Casimir bounds for spins 1 and 5/2 on a fan of 8 triangles

Sites 1, 2, 3, 7, 8, 9 have spin s = 5/2; sites 4, 5, 6, 10 have spin s = 1. H = Σ J Sᵢ·Sⱼ over 17 bonds:
J = 4 on 1–10, 2–10, 3–4, 3–10, 6–7, 7–10, 8–10, 9–10
J = 3 on 4–10, 5–10, 6–10
J = 1 on 1–2, 2–3, 7–8, 8–9
J = −1 on 4–5, 5–6
Bound E₀, the lowest of its 3,779,136 energies, by splitting H into solvable pieces.

Bounds are rounded outwards (lower ones down, upper ones up). Gaps, the slack and its shares come from the printed numbers.

If H is a sum of pieces, E₀ is at least the sum of their lowest eigenvalues. S(A) sums the spins on the sites A, so S(A)² = Σ s(s+1) + 2Σ Sᵢ·Sⱼ. Two such spins of sizes a and b, coupled to c (written a ⊗ b → c), have S(A)·S(B) = [c(c+1) − a(a+1) − b(b+1)]/2. Images are under (1 9)(2 8)(3 7)(4 6).

Minimizing each bond, E₀ ≥ −4×(5/2)×(5/2 + 1) − 8×4×1×(5/2 + 1) − 2×1×1 − 3×3×1×(1 + 1) = −167. That would need S₁₀·S(1…9) = −6×3.5 − 3×2 = −27, below its minimum −19.

A star is a site with some of its neighbours. A linear program shares the couplings among stars:
  3 S₁₀·S(1…9) ≥ −3×1×(18 + 1) = −57
  S₁₀·S(1,2,3,7,8,9) ≥ −1×(15 + 1) = −16
  S₂·S(1,3) ≥ −(5/2)×(5 + 1) = −15; likewise S₈·S(7,9)
  4 S₃·S₄ ≥ −4×1×(5/2 + 1) = −14; likewise S₆·S₇
  −S₄·S₅ ≥ −1×1 = −1; likewise S₅·S₆
Pairs in several pieces get their full J: 3 + 1 = 4 on 1–10, 2–10, 3–10 (and pairs equivalent by symmetry). So E₀ ≥ −57 − 16 − 2×15 − 2×14 − 2×1 = −133. No weights do better: ⟨Sᵢ·Sⱼ⟩ = −8.25 on 1–2, 8–9; −3 on 1–10, 9–10; −6.75 on 2–3, 7–8; −2.5 on 2–10, 3–10, 7–10, 8–10; −3.5 on 3–4, 6–7; 1 on 4–5, 5–6; −1 on 4–10, 5–10, 6–10 obeys all such inequalities at this energy. But it makes S(1,2,10)² = 19.5 + 2×(−8.25 − 3 − 2.5) = −8, below its minimum 0.

Adding triangles:
  2 S₁₀·S(1,2,5,8,9) ≥ −2×1×(11 + 1) = −24
  S₁₀·S(1,5,9) ≥ −1×(6 + 1) = −7
  0.5 S(1,2,10)² ≥ 0; likewise S(8,9,10)²
  0.5 S(2,3,10)² ≥ 0; likewise S(7,8,10)²
  1.5 S(3,4,10)² ≥ 1.5×(1/2)×(3/2) = 1.125; likewise S(6,7,10)²
  S₃·S₄ ≥ −1×(5/2 + 1) = −3.5; likewise S₆·S₇
  −S₄·S₅ ≥ −1×1 = −1; likewise S₅·S₆
Pairs in several pieces get their full J: 2 + 2×1 = 4 on 1–10, 2–10; 3 + 1 = 4 on 3–4, 3–10; 2 + 1 = 3 on 5–10 (and pairs equivalent by symmetry). Subtract the squares' s(s+1) terms, 8×2 + 7×8.75 = 77.25. So E₀ ≥ −24 − 7 + 2×1.125 − 2×3.5 − 2×1 − 77.25 = −115. Bicliques such as S(1,3)·S(2,10) gain nothing.

S(A)², S(B)² and S(A)·S(B) commute, so mixed pieces are solvable too, bonded or not:
  S₁₀·S(1…9) + (3/50) S(1…9)² is least at 1 ⊗ 8 → 7: (−9) + (3/50)×72 = −117/25
  S₁₀·S(1…5,7,8,9) + (11/200) S(1…5,7,8,9)² is least at 1 ⊗ 9 → 8: (−10) + (11/200)×90 = −101/20 [2 images]
  S₁₀·S(1,2,3,4,6,7,8,9) + (3/50) S(1,2,3,4,6,7,8,9)² is least at 1 ⊗ 8 → 7: (−9) + (3/50)×72 = −117/25
  −(23/50) S(1,2,3,4)·S(6,7,8,9) + (43/200) S(1,2,3,4)² + (43/200) S(6,7,8,9)² is least at 1/2 ⊗ 1/2 → 1: −(23/50)×(1/4) + (43/200)×(3/4) + (43/200)×(3/4) = 83/400
  −(17/50) S₅·S(1,2,3,4,6) + (11/200) S(1,2,3,4,6)² is least at 1 ⊗ 5/2 → 7/2: −(17/50)×(5/2) + (11/200)×(35/4) = −59/160 [2 images]
  −(89/100) S₁·S(3,4) + (311/200) S(3,4)² is least at 5/2 ⊗ 3/2 → 4: −(89/100)×(15/4) + (311/200)×(15/4) = 399/160 [2 images]
  −(11/100) S₁·S₃ ≥ −(11/100)×(5/2)×(5/2) = −11/16; likewise S₇·S₉
  −(89/100) S₂·S₄ ≥ −(89/100)×(5/2)×1 = −89/40; likewise S₆·S₈
  −(11/20) S₄·S₅ ≥ −(11/20)×1×1 = −11/20; likewise S₅·S₆
Pairs in several pieces get their full J: 43/100 + 2×3/25 + 3×11/100 = 1 on 1–2, 2–3; 43/100 + 2×3/25 + 3×11/100 − 11/100 − 89/100 = 0 on 1–3; 43/100 + 2×3/25 + 2×11/100 − 89/100 = 0 on 1–4, 2–4; 3/25 + 2×11/100 − 17/50 = 0 on 1–5, 2–5, 3–5; 2×3/25 + 2×11/100 − 23/50 = 0 on 1–6, 1–7, 1–8, 1–9, 2–6, 2–7, 2–8, 3–6, 3–7, 4–6; 4×1 = 4 on 1–10, 2–10, 3–10; 311/100 + 43/100 + 2×3/25 + 2×11/100 = 4 on 3–4; 3/25 + 11/100 − 2×17/50 − 11/20 = −1 on 4–5; 3×1 = 3 on 4–10, 5–10 (and pairs equivalent by symmetry). Subtract the squares' s(s+1) terms, (107/25)×2 + (611/100)×(35/4) = 24809/400. So E₀ ≥ −117/25 − 2×101/20 − 117/25 + 83/400 − 2×59/160 + 2×399/160 − 2×11/16 − 2×89/40 − 2×11/20 − 24809/400 = −1679/20.

Any state's mean energy bounds E₀ from above. A collinear state with 2, 4, 6, 8, 10 down frustrates 2–10, 4–5, 4–10, 5–6, 6–10, 8–10 and gives −6×10 − 4×6.25 − 3 + 2×1 + 2×3 + 2×10 = −60. In a coupled state Sᵢ acts as gᵢS(A) (projection theorem), with g = 1 at first. Joining A to B adds the energy K times the product S(A)·S(B), where K = Σ J gᵢgⱼ over the bonds between them:
  S₆ with S₇, 1 ⊗ 5/2 → 3/2: product (3.75 − 2 − 8.75)/2 = −3.5, K = 4, energy −14; g scales by (2 − 3.5)/3.75 = −2/5 and 7/5.
  S(6,7) with S₉, 3/2 ⊗ 5/2 → 4: product (20 − 3.75 − 8.75)/2 = 3.75, K = 0, energy 0; g scales by (3.75 + 3.75)/20 = 3/8 and 5/8.
  S₃ with S₄, 5/2 ⊗ 1 → 3/2: product (3.75 − 8.75 − 2)/2 = −3.5, K = 4, energy −14; g scales by (8.75 − 3.5)/3.75 = 7/5 and −2/5.
  S(6,7,9) with S₈, 4 ⊗ 5/2 → 5/2: product (8.75 − 20 − 8.75)/2 = −10, K = 1×(21/40) + 1×(5/8) = 1.15, energy −11.5; g scales by (20 − 10)/8.75 = 8/7 and −1/7.
  S₁ with S(3,4), 5/2 ⊗ 3/2 → 4: product (20 − 8.75 − 3.75)/2 = 3.75, K = 0, energy 0; g scales by (8.75 + 3.75)/20 = 5/8 and 3/8.
  S(1,3,4) with S₂, 4 ⊗ 5/2 → 5/2: product (8.75 − 20 − 8.75)/2 = −10, K = 1×(5/8) + 1×(21/40) = 1.15, energy −11.5; g scales by (20 − 10)/8.75 = 8/7 and −1/7.
  S(1,2,3,4) with S₅, 5/2 ⊗ 1 → 7/2: product (15.75 − 8.75 − 2)/2 = 2.5, K = −1×(−6/35) = 6/35, energy 3/7; g scales by (8.75 + 2.5)/15.75 = 5/7 and 2/7.
  S(1…5) with S(6,7,8,9), 7/2 ⊗ 5/2 → 6: product (42 − 15.75 − 8.75)/2 = 8.75, K = −1×(−6/35)×(2/7) = 12/245, energy 3/7; g scales by (15.75 + 8.75)/42 = 7/12 and 5/12.
  S(1…9) with S₁₀, 6 ⊗ 1 → 5: product (30 − 42 − 2)/2 = −7, K = 2×4×(25/84) + 2×4×(−5/84) + 2×4×(1/4) + 2×3×(−1/14) + 3×(1/6) = 167/42, energy −167/6.
So E₀ ≤ −2×14 − 2×11.5 + 2×3/7 − 167/6 = −3275/42, with S = 5.

method | certified E₀ | relative gap to −79.341
17 bonds | ≥ −167.000 | 110%
+ 532 stars | ≥ −133.000 | 68%
+ 8 triangles | ≥ −115.000 | 45%
+ 7 bicliques | ≥ −115.000 | 45%
15 pieces as above | ≥ −83.950 | 5.8%
best mixed pieces found (2 s) | ≥ −82.914 | 4.5%
SDP, ⟨O†O⟩ ≥ 0 for O linear in the spins (25 moments, <0.1 s) | ≥ −107.695 | 36%
SDP, O quadratic (560 moments, 0.4 s) | ≥ −79.870 | 0.67%
collinear | ≤ −60.000 | 24%
coupled | ≤ −77.976 | 1.7%
matrix-product state (80 multiplets kept, S = 7, 2 s) | ≤ −79.341 | 0

Uncertified ⟨Sᵢ·Sⱼ⟩, averaged over images, in the matrix-product state (coupled state in brackets): −3.54 (−6.25) on 1–2, −2.27 (−2.08) on 1–10, −4.98 (−5.25) on 2–3, −0.50 (0.42) on 2–10, −3.35 (−3.50) on 3–4, −1.49 (−1.75) on 3–10, 0.05 (−0.43) on 4–5, 0.27 (0.50) on 4–10, −0.99 (−1.17) on 5–10. The last split's slack, −79.341 + 83.95 = 4.609, divides among its pieces by how far their means in that state (from unrounded correlations) exceed their minima:
piece | mean | minimum | share with images
−0.55 S₄·S₅ | −0.03 | −0.55 | 23%
−0.89 S₂·S₄ | −1.71 | −2.225 | 22%
−0.46 S(1,2,3,4)·S(6,7,8,9) + 0.215 S(1,2,3,4)² + 0.215 S(6,7,8,9)² | 1.16 | 0.2075 | 21%
−0.89 S₁·S(3,4) + 1.555 S(3,4)² | 2.92 | 399/160 | 18%
−0.34 S₅·S(1,2,3,4,6) + 0.055 S(1,2,3,4,6)² | −0.235 | −59/160 | 6%
−0.11 S₁·S₃ | −0.591 | −0.6875 | 4%
S₁₀·S(1…5,7,8,9) + 0.055 S(1…5,7,8,9)² | −4.983 | −5.05 | 3%
S₁₀·S(1,2,3,4,6,7,8,9) + 0.06 S(1,2,3,4,6,7,8,9)² | −4.58 | −4.68 | 2%
S₁₀·S(1…9) + 0.06 S(1…9)² | −4.660 | −4.68 | <0.5%
Rounding makes the shares total 99%.